The Neumann gap of a polyomino of 26 squares

· · · · A B · ·
· · · · C · · ·
· D E F G H · ·
· I J K L M · ·
N O · P Q R S ·
T U · · V · W X
· · · · Y · Z ·

With ∂ψ/∂n = 0 on the boundary of these 26 unit squares, the continuum −∇² has λ₁ = 0. Bound λ₂. How good are the upper bounds from its area and moments?

Bounds are rounded outwards (lower ones down, upper ones up). Widths and ratios come from the printed bounds.

Let m be the mean of ψ on a square. Over adjacent pairs, Σ(m − m′)² ≤ ∫|∇ψ|², and the variance within the squares is at most ∫|∇ψ|²/π². Adding the variances between and within them gives 1/λ₂ ≤ 1/a + 1/π², where a is the gap of the squares' graph Laplacian.

Dropping DI, EJ, FK, HM, PQ, QR and TU leaves a tree. Join every pair of squares by its path. By Cauchy–Schwarz, 26/a is at most the largest total length of the paths through one link.

link | smaller side | sizes | each side's summed distances to it | total length
KL | IJKNOPTU | 8, 18 | 20, 47 | 8×18 + 18×20 + 8×47 = 880
GL | ABCDEFGH | 8, 18 | 13, 54 | 8×18 + 18×13 + 8×54 = 810
JK | IJNOTU | 6, 20 | 13, 66 | 6×20 + 20×13 + 6×66 = 776
LM | MRSWXZ | 6, 20 | 14, 55 | 6×20 + 20×14 + 6×55 = 730
IJ | INOTU | 5, 21 | 8, 86 | 5×21 + 21×8 + 5×86 = 703
MR | RSWXZ | 5, 21 | 9, 75 | 5×21 + 21×9 + 5×75 = 669
IO | NOTU | 4, 22 | 4, 107 | 4×22 + 22×4 + 4×107 = 604
RS | SWXZ | 4, 22 | 5, 96 | 4×22 + 22×5 + 4×96 = 582
SW | WXZ | 3, 23 | 2, 118 | 3×23 + 23×2 + 3×118 = 469
CG | ABC | 3, 23 | 3, 79 | 3×23 + 23×3 + 3×79 = 375
FG | DEF | 3, 23 | 3, 79 | 3×23 + 23×3 + 3×79 = 375
LQ | QVY | 3, 23 | 3, 69 | 3×23 + 23×3 + 3×69 = 345
NO | NT | 2, 24 | 1, 130 | 2×24 + 24×1 + 2×130 = 332
AC | AB | 2, 24 | 1, 102 | 2×24 + 24×1 + 2×102 = 276
EF | DE | 2, 24 | 1, 102 | 2×24 + 24×1 + 2×102 = 276
QV | VY | 2, 24 | 1, 92 | 2×24 + 24×1 + 2×92 = 256
NT | T | 1, 25 | 0, 154 | 25 + 154 = 179
WX | X | 1, 25 | 0, 142 | 25 + 142 = 167
WZ | Z | 1, 25 | 0, 142 | 25 + 142 = 167
OU | U | 1, 25 | 0, 132 | 25 + 132 = 157
AB | B | 1, 25 | 0, 126 | 25 + 126 = 151
DE | D | 1, 25 | 0, 126 | 25 + 126 = 151
VY | Y | 1, 25 | 0, 116 | 25 + 116 = 141
GH | H | 1, 25 | 0, 84 | 25 + 84 = 109
KP | P | 1, 25 | 0, 84 | 25 + 84 = 109

So a ≥ 13/440 and λ₂ ≥ 0.0294. The full Laplacian has the diagonal (2, 1, 2, 2, 3, 3, 4, 2, 3, 3, 4, 4, 3, 2, 3, 2, 4, 3, 2, 2, 2, 2, 3, 1, 1, 1). With 0.0818 taken off it, the pivots are 1.92, 0.397, 0.712, 1.92, 2.40, 2.50, 2.11, 1.45, 2.26, 1.71, 2.47, 2.54, 1.40, 1.92, 1.60, 1.22, 1.61, 0.105, −7.58, 1.42, 1.36, 1.52, 2.20, 0.464, 0.255, 0.00059. Only S's is negative, so a > 0.0818 and λ₂ ≥ 0.0811. From above, try a bilinear ψ with these corner values:

  ·   ·   ·   ·  −3  −3  −3   ·   ·
  ·   ·   ·   ·  −3  −3  −3   ·   ·
  ·  10   8   4  −1  −3  −4   ·   ·
  ·  11   9   4  −1  −4  −5   ·   ·
 20  17  12   2  −2  −6  −9 −13   ·
 20  20  19  −2  −4  −6 −13 −15 −17
 21  21  21   ·  −6  −6 −17 −17 −17
  ·   ·   ·   ·  −7  −7 −18 −18   ·

Summed from A to Z, ∫|∇ψ|² = (0 + 0 + 16 + 30 + 124 + 150 + 40 + 12 + 204 + 364 + 136 + 88 + 82 + 36 + 220 + 112 + 64 + 190 + 112 + 6 + 16 + 16 + 64 + 16 + 6 + 6)/6 = 1055/3, ∫ψ² = (324 + 324 + 232 + 3264 + 1468 + 156 + 202 + 582 + 5502 + 1816 + 88 + 424 + 1336 + 13356 + 10510 + 136 + 760 + 2692 + 5680 + 15132 + 14770 + 1096 + 8680 + 9808 + 1524 + 11028)/36 = 55445/18 and ∫ψ = 3/2. Without its mean, ψ gives λ₂ ≤ 0.115. On triangles of diameter h, Crouzeix–Raviart elements with Liu's correction, and conforming linear ones, give these lower and upper bounds:

h | edges | lower | upper | width/upper | time
1 | 176 | 0.091 | 0.116 | 22% | 10 ms
1/2 | 664 | 0.0971 | 0.1068 | 9.1% | 30 ms
1/4 | 2576 | 0.0998 | 0.1037 | 3.8% | 50 ms
1/8 | 10144 | 0.1009 | 0.1025 | 1.6% | 0.5 s (also bounding λ₃ to λ₆)

From the picture's lower left corner, the centroid is (103/26, 41/13), the variances of x and y are 7693/2028 and 1366/507, and their covariance is −25/169. So 4x − y, less its mean, gives λ₂ ≤ 0.264, which is 2.6 times the table's 0.1025. The disc of equal area (Szegő–Weinberger) gives 1.8412²π/26 ≤ 0.410, or 4.0 times.